Confining the equilibrium size of ²Σ⁺ in three electrons on charges 1, 1, 1 and 1/2 (line)

Three electrons move in the continuum around fixed point charges: X(1), X(2), X(3) and X(4) lie on a line in that order, with spacing R. In atomic units Ĥ = h₁ + h₂ + h₃ + 1/r₁₂ + 1/r₁₃ + 1/r₂₃ + C/R, with h = −∇²/2 − 1/r_X(1) − 1/r_X(2) − 1/r_X(3) − (1/2)/r_X(4). Here C/R is the centres' exact repulsion, so C is (1/2)/1 + 2·1/1 + (1/2)/2 + 1/2 + (1/2)/3 ≈ 3.417. The point group is C∞v, of whose rotations about the z axis only multiples of 45° are used to sort the states. E(R) is the lowest level in ²Σ⁺ (totally symmetric). Where is its minimum, with the shape held fixed?

Bounds are rounded outwards (lower ones down, upper ones up), C is rounded down in the bound for small R, and each chord's constant term comes from its rounded slope. Gaps and percentages come from the printed numbers, and the gaps are rounded up.

At each size, h is replaced by certified lower bounds on its levels, and 1/r₁₂ by the smaller (Q r₁₂ Q)⁻¹ on a set Q of orbital pairs. That is Bazley's lower bound on E, and it also gives a ρ below the next level. A normalized ψ of K correlated Gaussians gives the upper bound λ, with residual r = (Ĥ − λ)ψ. For a shift c that makes Ĥ + c positive, (Ĥ − E)(Ĥ − ρ)/(Ĥ + c) ≥ 0. This weighted form of Temple's inequality puts E within the gap μ(ρ + c)/(ρ − λ) of λ, for a certified μ ≥ ⟨r|(Ĥ + c)⁻¹|r⟩, rounded up far enough to cover the rounding of λ. An uncertified scan with a small basis locates the well and guides the choice of sizes. At R = 1.77, where ρ = −1.472 and c = 6.27:

K | λ | weighted gap
16 | −1.643 | 0.0484·4.798/0.171 ≤ 1.359
32 | −1.662 | 0.0217·4.798/0.190 ≤ 0.548
64 | −1.670 | 0.00817·4.798/0.198 ≤ 0.198
128 | −1.6730 | 0.00245·4.798/0.2010 ≤ 0.0585
256 | −1.6738 | 0.000647·4.798/0.2018 ≤ 0.0154

The well's lowest upper bound is U = −1.6738, at R = 1.77. Other sizes, each with its own c, can do with fewer Gaussians where they lie well above that:

R | Bazley | ρ | K | λ | weighted gap | best lower bound L | seconds
0.45 | 0.8389 | 0.941 | 16 | 0.963 | no bound | 0.8389 | 21
1 | −1.4503 | −1.129 | 256 | −1.3934 | 0.000630·6.655/0.2644 ≤ 0.0159 | −1.4093 | 180
1.45 | −1.6907 | −1.383 | 256 | −1.6475 | 0.000631·5.361/0.2645 ≤ 0.0128 | −1.6603 | 170
1.77 | −1.7025 | −1.472 | 256 | −1.6738 | 0.000647·4.798/0.2018 ≤ 0.0154 | −1.6892 | 170
2.25 | −1.6727 | −1.523 | 256 | −1.6472 | 0.000687·4.559/0.1242 ≤ 0.0253 | −1.6725 | 170
2.7 | −1.6291 | −1.533 | 256 | −1.6054 | 0.000719·4.002/0.0724 ≤ 0.0398 | −1.6291 | 180
4 | −1.5362 | −1.515 | 64 | −1.501 | no bound | −1.5362 | 31
6.8 | −1.5035 | −1.504 | 16 | −1.4957 | no bound | −1.5035 | 32

Scaling lengths by R turns R²Ĥ into a kinetic energy plus R times a fixed potential, so R²E is concave and lies above its chords. Between sizes a and b, R²(E − U) is therefore at least its own chord less |U|(R − a)(b − R). Give each size with L > U the reach w = R√((L − U)/|U|), rounded down. By Cauchy–Schwarz, E stays above U between two sizes whose reaches add up to more than the step between them:

R | L − U | w | w + next w, against the step
0.45 | 2.5127 | 0.551 | 0.948 > 0.55
1 | 0.2645 | 0.397 | 0.527 > 0.45
1.45 | 0.0135 | 0.13 | —
1.77 | −0.0154 | no reach | —
2.25 | 0.0013 | 0.0627 | 0.5037 > 0.45
2.7 | 0.0447 | 0.441 | 1.581 > 1.3
4 | 0.1376 | 1.14 | 3.3 > 2.8
6.8 | 0.1703 | 2.16 | —

For small R, uniting the centres and dropping the electrons' repulsion (1s² 2s, charge 7/2) gives E ≥ −13.78125 + 3.4166/R, which is at least 3.30 up to R = 0.2. Its reach there is 0.344, and 0.895 > 0.25 joins it to R = 0.45. Over R ≤ 6.8, then, E is lowest between R = 1.45 and 2.25 (±22%), which proves a local minimum. The chords there, rounded down to R²E ≥ 4.6715 − 5.6292R and 6.4155 − 6.6145R, keep E above −1.696 and −1.705, so that minimum is in [−1.705, −1.6738]. Reaching R = 6.8 from there costs at least 0.1703. The minimum is between 0.1738 and 0.205 below separated centres with one 1s electron on a charge 1, one 1s electron on another charge 1 and one 1s electron on another charge 1 (−1/2 − 1/2 − 1/2 = −1.5), a depth known to ±8.2%. Other ways of breaking up, or of changing shape, may lie lower. Bazley's bounds alone first exceed U at R = 1 and 2.25, going outwards.